A local energy with a node for a cosh-type well on the line

(a) A particle on the line has H = −d²/dx² + V with V = (1/2) cosh²x − 4 sech⁴x (ħ²/2m = 1). E₀ < E₁ < … are its levels among even states. Bound the excited level E₁.
(b) As in (a), with V = (1/2) cosh²x − 16 sech⁴x.

Bounds are rounded outwards (lower ones down, upper ones up). Gaps and percentages come from the rounded numbers as printed.

(a) Put y = sech²x ∈ (0, 1], so that y′ = −2y tanh x, tanh²x = 1 − y and V = 1/(2y) − 4y².

Let ξ = P exp(−∫W dx) have one node in x > 0. States that vanish at ξ's node form a subspace of codimension one, on which Barta's argument works on each side, so E₁ ≥ inf U with U = Hξ/ξ = V + W′ − W² + (2WP′ − P″)/P. W is chosen to cancel the pole, and primes mean d/dx.

Take P = y − 3/4 and W = (1/2) tanh x. Then
  2WP′ − P″ = 8y² − 6y = 8y(y − 3/4)
  V + W′ − W² = 1/(2y) − 1/4 + 3y/4 − 4y²
  U = 1/(2y) − 1/4 + 35y/4 − 4y²
  y(U − 29/8) = 1/2 − 31y/8 + 35y²/4 − 4y³ = (y − 1/4)²(23/4 − 4y) + (y − 3/8)² ≥ 0
so E₁ ≥ 29/8 > 3.62.

Take P = y − 3/4 and W = (49/32 − 11y/8) tanh x. Then
  2WP′ − P″ = −81y/8 + 141y²/8 − 11y³/2 = (27y/2 − 11y²/2)(y − 3/4)
  V + W′ − W² = 1/(2y) − 2401/1024 + 11097y/1024 − 1821y²/128 + 121y³/64
  U = 1/(2y) − 2401/1024 + 24921y/1024 − 2525y²/128 + 121y³/64
  y(U − 33/8) = 1/2 − 6625y/1024 + 24921y²/1024 − 2525y³/128 + 121y⁴/64 = (y − 1/6)²[(1 − y)(6607/384 − 121y/64) + 2191/3072] + 83/36864 + 233y/6912 ≥ 0
so E₁ ≥ 33/8 > 4.12.

Take P = y − 3/4 and W = (13/8 − 3y + 2y²) tanh x. Then
  2WP′ − P″ = −21y/2 + 49y²/2 − 20y³ + 8y⁴ = (14y − 14y² + 8y³)(y − 3/4)
  V + W′ − W² = 1/(2y) − 169/64 + 1281y/64 − 185y²/4 + 75y³/2 − 16y⁴ + 4y⁵
  U = 1/(2y) − 169/64 + 2177y/64 − 241y²/4 + 91y³/2 − 16y⁴ + 4y⁵
  y(U − 9/2) = 1/2 − 457y/64 + 2177y²/64 − 241y³/4 + 91y⁴/2 − 16y⁵ + 4y⁶ = (y − 1/6)²[(y − 3/4)²[4(y − 13/12)² + 113/9] + 8(y − 421/432)² + 1859/23328] + (1/16)(y − 155/324)² + 2437/839808 ≥ 0
so E₁ ≥ 9/2 = 4.5.

Upper bound. The eigenvalues of H on any two-dimensional subspace, its Ritz values, lie above E₀ and E₁ in turn. Take φ = sech²x and the orthogonal χ = (y − 4/5)φ. Matrix elements are taken as (g, Hh) = ∫(g′h′ + Vgh). Averaging over the normalized φ², ⟨yⁿ⁺¹⟩/⟨yⁿ⟩ = 2(n + 2)/(2n + 5), so ⟨1/y⟩ = 3/2, ⟨y⟩ = 4/5, ⟨y²⟩ = 24/35, ⟨y³⟩ = 64/105 and ⟨y⁴⟩ = 128/231. Then
  (φ, Hφ) = ⟨1/(2y) + 4 − 4y − 4y²⟩ = 3/4 + 4 − 16/5 − 96/35 = −167/140
  (φ, Hχ) = ⟨−2/(5y) − 27/10 + 56y/5 − 24y²/5 − 4y³⟩ = −3/5 − 27/10 + 224/25 − 576/175 − 256/105 = −73/1050
  (χ, Hχ) = ⟨8/(25y) + 44/25 − 743y/50 + 656y²/25 − 48y³/5 − 4y⁴⟩ = 12/25 + 44/25 − 1486/125 + 15744/875 − 1024/175 − 512/231 = 8006/28875
  ‖χ‖² = ⟨16/25 − 8y/5 + y²⟩ = 16/25 − 32/25 + 24/35 = 8/175
The Ritz values solve (E + 167/140)(E − 4003/660) = 5329/50400, so E₀ ≤ 2251/924 − √((8383/2310)² + 5329/50400) < −1.20 and E₁ ≤ 2251/924 + √((8383/2310)² + 5329/50400) < 6.08.

So 4.50 ≤ E₁ ≤ 6.08, a gap of 25% of the spacing E₁ − E₀ (6.44). Numerically (uncertified) E₁ ≈ 5.212. On the same scale the lower bounds 3.62, 4.12 and 4.50 miss it by 25%, 17% and 11%, and the upper by 13%.

(b) Put y = sech²x ∈ (0, 1], so that y′ = −2y tanh x, tanh²x = 1 − y and V = 1/(2y) − 16y².

Take P = y − 13/15 and W = (9/4) tanh x. Then
  2WP′ − P″ = 15y² − 13y = 15y(y − 13/15)
  V + W′ − W² = 1/(2y) − 81/16 + 117y/16 − 16y²
  U = 1/(2y) − 81/16 + 357y/16 − 16y²
  y(U − 7/6) = 1/2 − 299y/48 + 357y²/16 − 16y³ = (y − 1/6)²(10271/624 − 16y) + (27/52)(y − 31/108)² ≥ 0
so E₁ ≥ 7/6 > 1.16.

Upper bound. Take φ = (sech x)^(5/2) and the orthogonal χ = (y − 5/6)φ. Averaging over the normalized φ², ⟨yⁿ⁺¹⟩/⟨yⁿ⟩ = (2n + 5)/(2(n + 3)), so ⟨1/y⟩ = 4/3, ⟨y⟩ = 5/6, ⟨y²⟩ = 35/48, ⟨y³⟩ = 21/32 and ⟨y⁴⟩ = 77/128. Then
  (φ, Hφ) = ⟨1/(2y) + 25/4 − 25y/4 − 16y²⟩ = 2/3 + 25/4 − 125/24 − 35/3 = −239/24
  (φ, Hχ) = ⟨−5/(12y) − 113/24 + 395y/24 + 25y²/12 − 16y³⟩ = −5/9 − 113/24 + 1975/144 + 875/576 − 21/2 = −305/576
  (χ, Hχ) = ⟨25/(72y) + 505/144 − 3253y/144 + 251y²/9 + 77y³/12 − 16y⁴⟩ = 25/54 + 505/144 − 16265/864 + 8785/432 + 539/128 − 77/8 = 229/3456
  ‖χ‖² = ⟨25/36 − 5y/3 + y²⟩ = 25/36 − 25/18 + 35/48 = 5/144
The Ritz values solve (E + 239/24)(E − 229/120) = 18605/2304, so E₀ ≤ −161/40 − √((89/15)² + 18605/2304) < −10.60 and E₁ ≤ −161/40 + √((89/15)² + 18605/2304) < 2.56.

So 1.16 ≤ E₁ ≤ 2.56, a gap of 11% of the spacing E₁ − E₀ (13.0). Numerically (uncertified) E₁ ≈ 2.414. On the same scale the lower bound misses it by 9.6%, and the upper by 1.1%.